Local energies of the spin-½ Ising dimerized J₁–J₂ chain with a field along x

Each cell n ∈ ℤ has spins aₙ and bₙ of length ½ (ħ = 1), and

H = Σₙ [aᶻₙbᶻₙ + 2 bᶻₙaᶻₙ₊₁ + 0.5 (aᶻₙaᶻₙ₊₁ + bᶻₙbᶻₙ₊₁) − 0.75 (aˣₙ + bˣₙ)].

Bound the ground-state energy per cell, e, by Barta's inequality with Jastrow functions.

Bounds are rounded outwards (lower ones down, upper ones and ⟨H⟩ up). Gaps come from the printed bounds.

No off-diagonal element in the z basis is positive. The ground state is then nonnegative, so for any ψ > 0, e is an average of the local energy Hψ/ψ per cell over configurations, and at least its minimum. A pattern lists the sites in the order a₁, b₁, a₂, … and repeats.

For ψ = 1 the local energy is 0.25 on ↑↑, −1.25 on ↑↓, −0.75 on ↑↑↑↓, −5/12 on ↑↑↑↑↑↓, −11/12 on ↑↑↑↓↑↓ and −13/12 on ↑↑↓↑↑↓, and a search of all patterns finds nothing lower than −1.25.

For ψ = Πₙ u^(2 bᶻₙaᶻₙ₊₁), lowering aᶻₙ multiplies ψ by u^(−2bᶻₙ₋₁); lowering bᶻₙ, by u^(−2aᶻₙ₊₁) (with the values before the move).

pattern | local energy | at u = 5/7
↑↑ | 1 − 0.75u⁻¹ | −0.0500
↑↓ | −0.5 − 0.75u | −1.0357
↑↑↑↓ | −0.375(u⁻¹ + u) | −0.7929
↑↓↓↑ | −0.75u⁻¹ | −1.0500
↑↑↓↑↑↓ | −1/3 − 0.25u⁻¹ − 0.5u | −1.0405
↑↓↑↓↓↑ | −1/6 − 0.5u⁻¹ − 0.25u | −1.0452

Each piece of the local energy depends on at most three consecutive spins, so a configuration is a path through overlapping words, and the lowest is a cycle. The table shows a few, including the lowest from a search of them all, the pattern ↑↓↓↑, so e ≥ −1.05.

For ψ = Πₙ u^(2 aᶻₙbᶻₙ) v^(2 (aᶻₙaᶻₙ₊₁ + bᶻₙbᶻₙ₊₁)) w^(2 bᶻₙaᶻₙ₊₁), lowering aᶻₙ multiplies ψ by u^(−2bᶻₙ) v^(−2aᶻₙ₋₁ − 2aᶻₙ₊₁) w^(−2bᶻₙ₋₁); lowering bᶻₙ, by u^(−2aᶻₙ) v^(−2bᶻₙ₋₁ − 2bᶻₙ₊₁) w^(−2aᶻₙ₊₁).

pattern | local energy | at u = 4/5, v = 10/11, w = 7/12
↑↑ | 1 − 0.75u⁻¹v⁻²w⁻¹ | −0.9446
↑↓ | −0.5 − 0.75uv⁻²w | −0.9235
↑↑↑↓ | −0.1875(u⁻¹v⁻²w + u⁻¹v²w⁻¹ + uv⁻²w⁻¹ + uv²w) | −0.8809
↑↑↓↓ | −0.5 − 0.75u⁻¹v²w | −0.9520
↑↑↓↑↑↓ | −1/3 − 0.25(u⁻¹w + uw⁻¹ + uv²w) | −0.954901
↑↑↓↑↓↓ | −0.5 − 0.25(u⁻¹w + u⁻¹v²w + uw) | −0.9496
↑↑↓↑↓↓↑↓ | −0.5 − 0.375(u⁻¹w + uw) | −0.9484

With words of five spins, the search finds no cycle below the pattern ↑↑↓↑↑↓, so e ≥ −0.9550.

A matrix-product state of bond dimension 16 gives e ≤ −0.91886. Each row below optimizes one factor for every product of z components of its type and of even degree. Distances count places in the order above. The factors printed above were simplified, so a row of the same type can do better. A gap is the distance to −0.91886 as a fraction of |e| ≈ 0.91886.

products | factors | e ≥ | gap | some lowest patterns | ⟨H⟩ in ψ | time
pairs, distance ≤ 1 | 2 | −1.041 | 13% | ↑↓, ↑↑↓↓, ↑↓↓↑ | −0.869 | 0.02 s
pairs, distance ≤ 2 | 4 | −0.953 | 3.7% | ↑↑, ↑↑↓↓, ↑↓↓↑↓↓ | −0.9164 | 0.01 s
pairs, distance ≤ 3 | 6 | −0.9274 | 0.93% | ↑↓, ↑↑↓↓↑↓, ↑↓↑↓↓↑ | −0.91871 | 0.02 s
pairs, distance ≤ 4 | 8 | −0.9268 | 0.86% | ↑↓, ↓↑, ↑↑↓↓ | −0.91876 | 0.04 s
pairs, distance ≤ 5 | 10 | −0.9265 | 0.83% | ↑↑, ↑↓, ↓↑ | −0.91875 | 0.1 s
pairs, distance ≤ 6 | 12 | −0.9261 | 0.79% | ↑↑↓↓↑↓, ↑↓↑↓↑↓↓↑, ↑↑↓↑↓↑↓↑↓↓ | not computed | 0.4 s
degree ≤ 4, distance ≤ 3 | 8 | −0.9257 | 0.74% | ↓↑, ↑↑↓↓↑↓, ↑↑↓↓↓↑ | −0.91874 | 0.05 s
degree ≤ 4, distance ≤ 4 | 16 | −0.9204 | 0.17% | ↑↓, ↓↑, ↑↑↑↑↑↓ | −0.91885 | 0.2 s

So local energies and that state give −0.9204 ≤ e ≤ −0.91886. The lower bound comes from the optimized factors of the row “degree ≤ 4, distance ≤ 4”, by a separate certificate that is not printed. For comparison, locally translation-invariant density matrices on seven spins give e ≥ −0.91919 (0.4 s), a gap of 0.00033, which is 4.7 times narrower than the 0.00154 of local energies. Altogether, with those density matrices, −0.91919 ≤ e ≤ −0.91886.